Three charges in a plane, odd under reflection: bounding the mean distance between particles 1 and 2 from both sides by a moment bootstrap

Particles 1, 2 and 3 move in the xy plane with masses 1, 1 and 0.5 and charges −1, −1 and 2, and their centre of mass is at rest. The distances of 1 and 2 from 3 are a and b, and from each other u. Throughout, ∇² stands for Σ∇ᵢ²/mᵢ and ∇f·∇g for Σ∇ᵢf·∇ᵢg/mᵢ, summed over the moving particles. E is the lowest level with orbital angular momentum 0 whose spatial wave function is odd under y → −y. In units with ħ = 1, in which the Coulomb energy of unit charges at unit distance is 1,
  H = −∇²/2 + V, with V = −2/a − 2/b + 1/u.
Take it as known from a trial state that E ≤ −0.44213. The trial state's other means are not bounds, however. The task is to bound the mean distance between particles 1 and 2 in the exact state, without a basis set.

Use Hylleraas's coordinates s = a + b, t = a − b and u. Let p = ab, and let c = (a² + b² − u²)/(2ab) be the cosine of the angle at 3. So V = 1/u − 2s/p, and the configurations are |t| ≤ u ≤ s. The Cartesian coordinates x₁, y₁, x₂, y₂ are measured from 3. The lowest state is unique and has no nodes beyond those that its symmetry forces, so it is χ times a function of s, t and u that is even in t, where χ = x₁y₂ − y₁x₂. As ∇²χ = 0, ∇²(χf) = χΔf, where Δf = ∇²f + 2∇χ·∇f/χ. Then
  |∇s|² = 6 + 4c, |∇t|² = 6 − 4c, |∇u|² = 2, ∇s·∇t = 0, ∇s·∇u = s(1 − c)/u, ∇t·∇u = t(1 + c)/u, Δs = 9s/p, Δt = −9t/p, Δu = 6/u.
The quantity to bound is the mean of O = u. In the trial state, which comes from a large variational calculation, this mean is about 6.6 (computed).

Let ψ be the lowest state, ⟨X⟩ the mean of X with weight |ψ|², and g = ∇ ln(ψ/χ). For any function f, ⟨f(H − E)⟩ = 0, which after integrating by parts reads
  ⟨f|g|²/2 + f(V − E) − Δf/4⟩ = 0.
For any vector field Y, integrating by parts gives
  ⟨Y·g + div Y/2⟩ = 0,
where div includes the weight |χ|², so that div(h∇v) = ∇h·∇v + hΔv. Here Y and ∇f must stay bounded near the charges, have no jumps, and grow at most like a power, so that no boundary term is left. The bootstrap keeps a few of these identities, forgets that they come from a wave function, and allows any probability distribution of the configuration and of g that satisfies them. The bound is the most extreme mean of any allowed distribution. An identity that this distribution already satisfies can't improve it alone. One that it violates may not either, if other distributions tie with it. To prove a bound, add the identities with multipliers, so that f and Y become sums, and κ multiplies the virial theorem, ⟨|g|²/2 − V′/2⟩ = 0, where V′ is the derivative of V with respect to a dilation, which multiplies each term by its degree in length. Completing the square in g gives
  ⟨f(V − E) − κV′/2 − Δf/4 + div Y/2 − |Y|²/(2(f + κ))⟩ ≤ 0, provided that f ≥ 0 and f + κ ≥ 0.
As f ≥ 0, this stays true with E raised to −0.44213. Call the function in these brackets U. Then if O + U ≥ C everywhere, ⟨O⟩ ≥ C, and if O − U ≤ C everywhere, ⟨O⟩ ≤ C. “Proved” means that this was verified rigorously for all configurations by Bernstein subdivision. Proved bounds are rounded outwards. Limits are for ε → 0⁺, and a vanishing probability can still add to a mean that is large there. The distributions are rounded, so they meet even the kept identities only to within about 3% of their terms.

Each round scans a list of 25 simple identities for single additions, taking each f with its matching Y. It also looks for groups, by adding all the identities up to some degree and, if they gain, dropping the least useful in turn. It sets aside additions that gain too little, are numerically doubtful, or would bring more than 8 new identities or 18 in all. Of the rest it keeps the one with the largest estimate of ln(old gap/new gap)/(n + 1), even if another has a better bound. Here n is the number of identities added, and the gap is to the trial state's mean of O. Any other additions shown are picked afterwards, and only if their bounds are worse and don't nearly tie. The tests on the distributions also come afterwards, and play no part in the choice.

First the lower bound. Start with (1) and (2):
  (1) f = 1: ⟨|g|²⟩/2 + ⟨1/u⟩ − 2⟨s/p⟩ − E = 0.
  (2) Y = ∇s: ⟨∇s·g⟩ + 9⟨s/p⟩/2 = 0.
With f = 2.2 and Y = ∇s, ⟨O⟩ ≥ 1.6 is proved.
The allowed distribution with the smallest ⟨O⟩ is about this one (computed), which no wave function has:
  probability 0.932 at s = 1/ε + 1.8, t = 0, u = 1.8 (both far away, in the same direction from 3), with g = −0.455∇s
  probability 0.068 at s = 1/ε + 2, t = 2, u = 2 (both far away, in line on the same side of 3), with g = −0.455∇s
  probability 0.49ε at s = 5 + ε, t = 5, u = 5 (particle 2 at 3, in line on the same side of 3), with g = −0.455∇s

Round 1. Some of the candidate identities, tested on this distribution with E = −0.44213:
  (3) Y = ∇u: ⟨∇u·g⟩ + 3⟨1/u⟩ = 0.
    Here the left side is 0 + 1.66 ≈ 1.66.
  (4) Y = u∇u: ⟨u∇u·g⟩ + 4 = 0.
    Here the left side is 0 + 4.00 ≈ 4.00.
  (5) Y = t∇t: ⟨t∇t·g⟩ + 3 − 9⟨t²/p⟩/2 − 2⟨c⟩ = 0.
    Here the left side is 0 + 3.0 − 22.1 − 2.0 ≈ −21.1.
  (6) f = s: ⟨s|g|²⟩/2 + ⟨s/u⟩ − 9⟨s/p⟩/4 − 2⟨s²/p⟩ − E⟨s⟩ = 0.
    Here the left side tends to +∞.
  (7) Y = s∇s: ⟨s∇s·g⟩ + 3 + 9⟨s²/p⟩/2 + 2⟨c⟩ = 0.
    Here the left side tends to −∞.
  (8) The virial theorem, from ⟨[H, G]⟩ = 0 for the generator G of dilations: ⟨|g|²⟩/2 + ⟨1/u⟩/2 − ⟨s/p⟩ = 0.
    Here the left side is 1.04 + 0.28 − 0.98 ≈ 0.34.
  (9) f = u²: ⟨u²|g|²⟩/2 − 4 + ⟨u⟩ − 2⟨su²/p⟩ − E⟨u²⟩ = 0.
    Here the left side is 3.4 − 4.0 + 1.8 − 49.0 + 1.5 ≈ −46.3.
  (10) Y = u²∇s: ⟨u²∇s·g⟩ + ⟨s(1 − c)⟩ + 9⟨su²/p⟩/2 = 0.
    Here the left side is −15 + 0 + 110 ≈ 95.
Adding identities to those kept so far would give (computed):
  (3): ⟨O⟩ ≥ 3.0
  (4), (5), (6), (7) and (8): ⟨O⟩ ≥ 5.1
  (9) and (10): no gain (meaning under about 1% of what is left to gain)
  (8): ⟨O⟩ ≥ 2.3
Keep (4), (5), (6), (7) and (8). Leaving one of them out would give, for example (computed):
  (4), (5), (6) and (8) alone: ⟨O⟩ ≥ 3.8
  (4), (5), (6) and (7) alone: ⟨O⟩ ≥ 4.0
With f = 0.8 + 1.7s, Y = (5 + 0.5s)∇s − 0.26t∇t + 1.12u∇u and κ = 15, ⟨O⟩ ≥ 5 is proved.

Round 2. Some of the candidate identities:
  (11) Y = s∇u: ⟨s∇u·g⟩ + ⟨s(7 − c)/u⟩/2 = 0.
  (12) f = su: ⟨su|g|²⟩/2 + ⟨s(c − 4)/u⟩/2 + ⟨s⟩ − 9⟨su/p⟩/4 − 2⟨s²u/p⟩ − E⟨su⟩ = 0.
  (13) Y = su∇s: ⟨su∇s·g⟩ + ⟨s²(1 − c)/u⟩/2 + ⟨u(3 + 2c)⟩ + 9⟨s²u/p⟩/2 = 0.
  (14) Y = tu∇t: ⟨tu∇t·g⟩ + ⟨t²(1 + c)/u⟩/2 + ⟨u(3 − 2c)⟩ − 9⟨t²u/p⟩/2 = 0.
  (15) f = t²: ⟨t²|g|²⟩/2 + ⟨2c − 3⟩ + ⟨t²/u⟩ + 9⟨t²/p⟩/2 − 2⟨st²/p⟩ − E⟨t²⟩ = 0.
  (16) Y = t²∇s: ⟨t²∇s·g⟩ + 9⟨st²/p⟩/2 = 0.
Adding identities to those kept so far would give (computed):
  (11): ⟨O⟩ ≥ 5.12
  (9) and (10): no gain
  (3), (11), (12), (13) and (14): ⟨O⟩ ≥ 5.67
  (15) and (16): no gain
  (3): no gain
Keep (3), (11), (12), (13) and (14). Leaving one of them out would give, for example (computed):
  (3), (11), (12) and (13) alone: ⟨O⟩ ≥ 5.12
  (3), (11), (12) and (14) alone: ⟨O⟩ ≥ 5.12
With f = 2.5s + 0.056su, Y = (5.7 + 0.9s + 0.01su)∇s + (−0.38t − 0.015tu)∇t + (−3 − 0.04s + 1.945u)∇u and κ = 20, ⟨O⟩ ≥ 5.63 is proved.
The allowed distribution with the smallest ⟨O⟩ is about this one (computed), which no wave function has:
  probability 0.559 at s = 9.35, t = 0, u = 6.34 (85° apart as seen from 3), with g = −0.315∇s − 0.192∇u
  probability 0.36 at s = 7.8, t = 3.87, u = 3.87 (in line on the same side of 3), with g = −0.316∇s + 0.041∇t − 0.102∇u
  probability 0.068 at s = 10.3, t = 3.5, u = 10.3 (in line on opposite sides of 3), with g = −0.31∇s + 0.036∇t − 0.322∇u
  probability 0.013 at s = 1.3, t = 0, u = 1 (101° apart as seen from 3), with g = −0.295∇s + 0.047∇u
  probability 0.77ε³ at s = 1/ε + ε, t = 1/ε, u = 1/ε (particle 2 at 3, particle 1 far away, in line on the same side of 3), with g = −0.179∇s + 0.268∇t
  probability 0.69ε at s = 1/ε + 10, t = 5, u = 10 (both far away, in the same direction from 3), with g = −0.327∇s + 0.013∇u
  probability 0.0031ε² at s = ε + ε², t = ε, u = ε (both at 3, in line on the same side of 3), with g = −0.285∇s + 0.15∇u

Round 3. Some of the candidate identities, tested on this distribution with E = −0.44213:
  (9) as above.
    Here the left side is 15.4 − 4.0 + 5.7 − 36.1 + 15.5 ≈ −3.5.
  (10) as above.
    Here the left side is −76.8 + 6.2 + 81.1 ≈ 10.5.
  (17) Y = u²∇u: ⟨u²∇u·g⟩ + 5⟨u⟩ = 0.
    Here the left side is −28.0 + 28.3 ≈ 0.3.
  (18) Y = su∇u: ⟨su∇u·g⟩ + ⟨s(9 − c)⟩/2 = 0.
    Here the left side is −37.2 + 40.9 ≈ 3.7.
  (19) Y = st∇t: ⟨st∇t·g⟩ + ⟨s(3 − 2c)⟩ − 9⟨st²/p⟩/2 = 0.
    Here the left side is −0.4 + 21.9 − 25.1 ≈ −3.6.
  (15) as above.
    Here the left side is 3.1 − 2.3 + 1.5 + 2.3 − 11.1 + 2.8 ≈ −3.7.
  (16) as above.
    Here the left side is −18.1 + 25.1 ≈ 7.0.
Adding identities to those kept so far would give (computed):
  (9), (10), (17), (18) and (19): ⟨O⟩ ≥ 6.03
  (18): ⟨O⟩ ≥ 5.75
  (15) and (16): ⟨O⟩ ≥ 5.71
Keep (9), (10), (17), (18) and (19). Leaving one of them out would give, for example (computed):
  (9), (10), (17) and (19) alone: ⟨O⟩ ≥ 5.81
  (9), (10), (17) and (18) alone: ⟨O⟩ ≥ 5.81
With f = 0.05 + 2.98s + 0.475su − 0.39u², Y = (6.85 + 1.2s + 0.124su − 0.1u²)∇s + (−0.41t − 0.07st + 0.056tu)∇t + (−3.4 − 0.7s + 2.69u + 0.14su − 0.14u²)∇u and κ = 24, ⟨O⟩ ≥ 6.01 is proved.
One more round was tried, but did not end in a better proved bound.

Now the upper bound. Start with (1) and (2).
No bound is found with these alone, so the search first adds (4), (5), (20) and (21):
  (20) f = u: ⟨u|g|²⟩/2 − 3⟨1/u⟩/2 + 1 − 2⟨su/p⟩ − E⟨u⟩ = 0.
  (21) Y = u∇s: ⟨u∇s·g⟩ + ⟨s(1 − c)/u⟩/2 + 9⟨su/p⟩/2 = 0.
With f = 13.5 + 9u and Y = (8.1 + 2.2u)∇s − 1.8t∇t + u∇u, ⟨O⟩ ≤ 9.1 is proved.
The allowed distribution with the largest ⟨O⟩ is about this one (computed), which no wave function has:
  probability 0.92 at s = 12.03, t = 6.28, u = 9 (78° apart as seen from 3), with g = −0.295∇s + 0.12∇t − 0.0952∇u
  probability 0.08 at s = 6.3, t = 0.2, u = 4.8 (99° apart as seen from 3), with g = −0.329∇s + 0.0063∇t − 0.085∇u
  probability 0.3ε² at s = 1/ε² + 1/ε, t = 1/ε², u = 1/ε² + 1/ε (both far away, in line on opposite sides of 3), with g = −0.244∇s + 0.2∇t − 0.111∇u
  probability 0.014ε at s = 5 + ε, t = 0, u = ε (particles 1 and 2 together), with g = −0.6∇s

Round 1. Some of the candidate identities, tested on this distribution with E = −0.44213:
  (6) as above.
    Here the left side is 4.3 + 1.4 − 1.1 − 10.8 + 5.2 ≈ −1.0.
  (7) as above.
    Here the left side is −24.6 + 3.0 + 24.2 + 0.4 ≈ 3.0.
  (9) as above.
    Here the left side tends to +∞.
  (10) as above.
    Here the left side tends to −∞.
  (3) as above.
    Here the left side is −0.422 + 0.399 ≈ −0.023.
  (17) as above.
    Here the left side tends to −∞.
  (14) as above.
    Here the left side tends to +∞.
  (15) as above.
    Here the left side tends to +∞.
  (16) as above.
    Here the left side tends to −∞.
  (8) as above.
    Here the left side is 0.362 + 0.066 − 0.471 ≈ −0.043.
Adding identities to those kept so far would give (computed):
  (6) and (7): no gain
  (9) and (10): no gain
  (8): ⟨O⟩ ≤ 8.72
  (3), (9), (10), (14), (15), (16) and (17): ⟨O⟩ ≤ 7.47
  (3): no gain
Keep (3), (9), (10), (14), (15), (16) and (17). Leaving one of them out would give, for example (computed):
  (3), (9), (10), (14), (15) and (17) alone: ⟨O⟩ ≤ 7.89
  (3), (9), (10), (14), (16) and (17) alone: ⟨O⟩ ≤ 8.05
With f = 8.3 + 3.32u + 0.23t² + 0.535u² and Y = (3.7 + 1.1u + 0.09t² + 0.12u²)∇s + (−0.3t − 0.13tu)∇t + (−1 − 0.3u + 0.207u²)∇u, ⟨O⟩ ≤ 7.5 is proved.
One more round was tried, but did not end in a better proved bound.

Together, 6.01 ≤ ⟨O⟩ ≤ 7.5.